Three spinless fermions in a lattice of three wells, in one dimension

Three spinless fermions (ħ = m = 1) move in the continuum between hard walls at x = ±6, in the potential v(x) = −0.5 cos(πx/2). They have the Rydberg-dressed repulsion w(r) = 1/[1 + r⁶]. E is the lowest level, and E′ the second level.

Bounds, including those on one-particle levels, are rounded outwards (lower ones down, upper ones up). Gaps come from the printed numbers.

The lowest one-particle levels are:
orbital | free wavenumber | energy to first order in v | certified at least
1 | (1/12)π | 0.03427 + 0 | −0.07021
2 | (1/6)π | 0.13708 + 0 | −0.00767
3 | (1/4)π | 0.30843 − 0.25000 | 0.03554
4 | (1/3)π | 0.54831 + 0 | 0.64068
5 | (5/12)π | 0.85674 + 0 | 0.90316
Dropping w gives E ≥ −0.07021 − 0.00767 + 0.03554 = −0.04234.

A preliminary trial state gives E ≤ −0.02. Bazley's inequality w ≥ P[P(w + c)⁻¹P]⁻¹P − c holds for any projection P and shift c > 0. If P keeps the orbital products with energy under the cutoff −0.02 + 3c, all others stay at or above −0.02, and a finite matrix gives the bound. Projected singly, the pairs in the orbitals (1,2,3), even or odd under exchange, would trade means for harmonic means:
pair | number | ⟨w⟩ | 1/⟨1/(w + 0.2)⟩ − 0.2
(1,2) odd | 1 | 0.1162 − 0.1107 ≈ 0.0055 | 0.0025
(1,3) odd | 1 | 0.217 − 0.209 ≈ 0.008 | 0.004
(2,3) odd | 1 | 0.2274 − 0.2227 ≈ 0.0047 | 0.0020
First order is about −0.04234 + 0.0055 + 0.008 + 0.0047 ≈ −0.024. The cutoff 0.58 keeps two states and gives −0.035. The best trial state's main configurations in the first eight orbitals have these uncertified weights.
orbitals | energy | in that matrix's lowest state | in the best trial state
(1,2,3) | −0.07021 − 0.00767 + 0.03554 = −0.04234 | 1.0000 | 0.9982
(1,3,4) | −0.07021 + 0.03554 + 0.64068 = 0.60601 | left out | 0.0008
(2,3,5) | −0.00767 + 0.03554 + 0.90316 = 0.93103 | left out | 0.0005
all others | – | under 0.0005 | 0.0005

Rayleigh–Ritz gives upper bounds, and gaps are relative to w's effect, 0.0154.
c | cutoff | states | lower | upper | gap | time
0.2 | 0.58 | 2 | −0.0341 | −0.0240 | 66% | 50 ms
0.3 | 0.88 | 6 | −0.0323 | −0.0247 | 49% | 50 ms
0.7 | 2.08 | 20 | −0.0295 | −0.0260 | 23% | 60 ms
1.5 | 4.48 | 79 | −0.02765 | −0.02667 | 6.4% | 70 ms
3 | 8.98 | 263 | −0.027025 | −0.026928 | 0.63% | 0.11 s
7 | 20.98 | 1054 | −0.026963 | −0.026950 | 0.084% | 0.82 s
So −0.026963 ≤ E ≤ −0.026950. The trial state has ⟨Σw⟩ ≈ 0.0131 and largest natural occupations 1.000, 1.000, 1.000, under 0.001.

The same method encloses the other states.
state | bound without w | main orbitals and weight | lower | upper | minus E
second level | 0.56280 | (1,2,4), 90% | 0.657837 | 0.657905 | [0.684787, 0.684868]
third level | 0.60601 | (1,3,4), 93% | 0.73926 | 0.73937 | [0.766210, 0.766333]

Other repulsions give:
w | E | E′ − E
0.1/[1 + r⁶] | [−0.04053, −0.04052] | [0.61611, 0.61614]
0.25/[1 + r⁶] | [−0.03797, −0.03796] | [0.63105, 0.63108]
0.5/[1 + r⁶] | [−0.03400, −0.03398] | [0.65233, 0.65239]
1.5/[1 + r⁶] | [−0.02088, −0.02084] | [0.70820, 0.70841]